Moment hierarchy for the mixed-field Ising antiferromagnet on the ruby lattice, J = (1, 1), g = 3, h = 0.8

Spins 1/2 with Pauli matrices X, Y, Z sit on the infinite ruby lattice (3.4.6.4). Its 2D cell has six sites (A1 to A6), and A4(0,1) is A4 shifted by (0,1) cells. Each cell's twelve bonds form two symmetry classes:
class 1, J₁ = 1: A1–A3, A1–A6, A2–A4, A2–A5, A3–A6, A4–A5 (making triangles)
class 2, J₂ = 1: A1–A2, A1–A4(0,1), A2–A3(−1,0), A3–A5(0,1), A4–A6(−1,0), A5–A6 (making hexagons)
H = Σ J ZᵢZⱼ − h Σ Xᵢ − g Σ Zᵢ counts each bond once, with g = 3 and h = 0.8. Bound the ground-state energy per site, e.

Bounds and proved ranges are rounded outwards (lower ends down, upper ends up). Gaps and percentages come from the printed numbers.

Let z₁, z₂ be the means of ⟨ZZ⟩ over each class, x that of ⟨X⟩ over the sites and m that of ⟨Z⟩ over the sites. Then e = z₁ + z₂ − 0.8 x − 3m. A site's X term anticommutes with its half of its bonds plus its Z term, of norm 5. Their squares add, so e ≥ −√(0.8² + 5²) ≥ −5.0636.

Any state bounds e from above. These repeat a unit along the given cell vectors, perhaps with commuting or disjoint gates on top, so that interval arithmetic can evaluate them on the infinite lattice.
optimized unit | repeated by | e ≤
18 unentangled spins | (1,1) (1,−2) | −1.8818
18 spins with 36 commuting gates exp(−iθSᶻSᶻ), one a bond, in local axes | (1,1) (1,−2) | −1.9229
one 15-site and one 3-site cluster | (1,1) (1,−2) | −1.9240
one 15-site and one 3-site cluster joined by three 4-site and one 3-site gate | (1,1) (1,−2) | −1.9339

The matrix ⟨P†Q⟩ over any list of operators is positive semidefinite in every state. A ground state averaged over symmetries keeps its energy, so entries can be equated under translations and 12 point operations, and many vanish or coincide by spin symmetries and time reversal. Optimizing over the remaining entries, or moments, is a semidefinite program, whose dual certificate is verified in interval arithmetic. The list is centred on A1, with 1 included, and reach is the sum of an operator's sites' distances from the centre, in bonds. For example, with A1, A3, A2, A6 as sites 0 to 3, the matrix's real part includes
P \ Q | Z₀ | Z₁ | Z₂ | Z₃ | iY₀
Z₀ | 1 | z₁ | z₂ | z₁ | x
Z₁ | z₁ | 1 | ⟨Z₁Z₂⟩ | z₁ | 0
Z₂ | z₂ | ⟨Z₁Z₂⟩ | 1 | ⟨Z₂Z₃⟩ | 0
Z₃ | z₁ | z₁ | ⟨Z₂Z₃⟩ | 1 | 0
iY₀ | x | 0 | 0 | 0 | 1

rung | operators added (how many) | moments | e ≥ | relative gap to −1.9339 | uncertified z₁, z₂, x, m | seconds
1 | X, Y, Z to reach 1 (15); H's own bond strings to reach 1 (4) | 33 | −2.0360 | 5.3% | −0.19, −0.28, 0.62, 0.36 | <0.1
2 | X, Y, Z to reach 2 (39); H's own bond strings to reach 2 (5) | 101 | −2.0191 | 4.4% | −0.20, −0.28, 0.60, 0.35 | <0.1
3 | other Pauli strings on bonds to reach 2 (40) | 303 | −1.9714 | 1.9% | −0.14, −0.21, 0.61, 0.38 | <0.1
4 | products of spins two steps apart to reach 2 (117) | 1230 | −1.9615 | 1.4% | −0.14, −0.20, 0.60, 0.38 | 1
5 | X, Y, Z to reach 3 (75); H's own bond strings to reach 6 (38); products of spins two steps apart to reach 3 (171); three-spin products to reach 2 (162) | 6398 | −1.9535 | 1.0% | −0.13, −0.19, 0.60, 0.38 | 80
Three-spin products live on connected triples.

Starting from rung 4's −1.9615, each group of operators is either dropped or extended by one shell, and the extensions' gains were used to choose rung 5:
operators | e ≥ if dropped | next reach (how many) | moments | e ≥ if extended
X, Y, Z | −1.9664 | 3 (75) | 1948 | −1.9583
H's own bond strings | −1.9621 | 3 (15) | 1411 | −1.9609
other Pauli strings on bonds | −1.9729 | 3 (120) | 2704 | −1.9571
products of spins two steps apart | −1.9714 | 3 (171) | 1760 | −1.9592
three-spin products | absent | 2 (162) | 1300 | −1.9593
Dropping other Pauli strings on bonds costs most, 0.0114 or 41% of that rung's gap. Of the extensions that were run, that of other Pauli strings on bonds gains most, 0.0044 or 16% of that rung's gap.

Rung 5 raises the −5.0636 found by hand to −1.9535, with a separate certificate that isn't printed. So −1.9535 ≤ e ≤ −1.9339, which is 0.0521 to 0.0717 below the unentangled state's −1.8818. Diagonalizing 12 sites with periods (1,0) (1,−2) gives an uncertified −1.9322, which the upper bound rules out for the infinite lattice. Minimizing and maximizing a mean under rung 4 and e ≤ −1.9339 bounds it too.
symmetry-averaged mean | rung 5, uncertified | best trial state | proved range
z₁ | −0.128 | −0.130 | −0.271 to 0.060
z₂ | −0.192 | −0.194 | −0.400 to 0.029
x | 0.602 | 0.581 | not run
m | 0.384 | 0.382 | 0.282 to 0.493
ZZ on A1–A5 (2 steps) | 0.334 | not run | 0.207 to 0.544
ZZ on A1–A4 (2 steps) | 0.281 | not run | 0.064 to 0.384
ZZ on A1–A5(1,0) (3 steps) | −0.107 | not run | −0.439 to 0.479
ZZ on A1–A5(−1,1) (3 steps) | −0.135 | not run | not run
ZZ on A1–A2(1,−1) (4 steps) | 0.304 | not run | not run

At other values of h, rung 4 and a state with commuting gates, its repeating unit and angles chosen afresh for each row, give these bounds, beside the rung's uncertified means:
h | e ≥ | e ≤ | relative gap | z₁ | z₂ | x | m | ZZ on A1–A5
0.2 | −1.6915 | −1.6778 | 0.82% | −0.31 | −0.33 | 0.24 | 0.34 | 0.36
0.4 | −1.7567 | −1.7118 | 2.6% | −0.26 | −0.30 | 0.40 | 0.34 | 0.35
0.6 | −1.8491 | −1.8181 | 1.7% | −0.20 | −0.26 | 0.52 | 0.36 | 0.34
1 | −2.0896 | −2.0373 | 2.6% | −0.08 | −0.14 | 0.67 | 0.40 | 0.32
1.2 | −2.2300 | −2.1754 | 2.5% | −0.03 | −0.09 | 0.73 | 0.41 | 0.30
1.6 | −2.5365 | −2.5024 | 1.4% | 0.02 | −0.02 | 0.80 | 0.42 | 0.27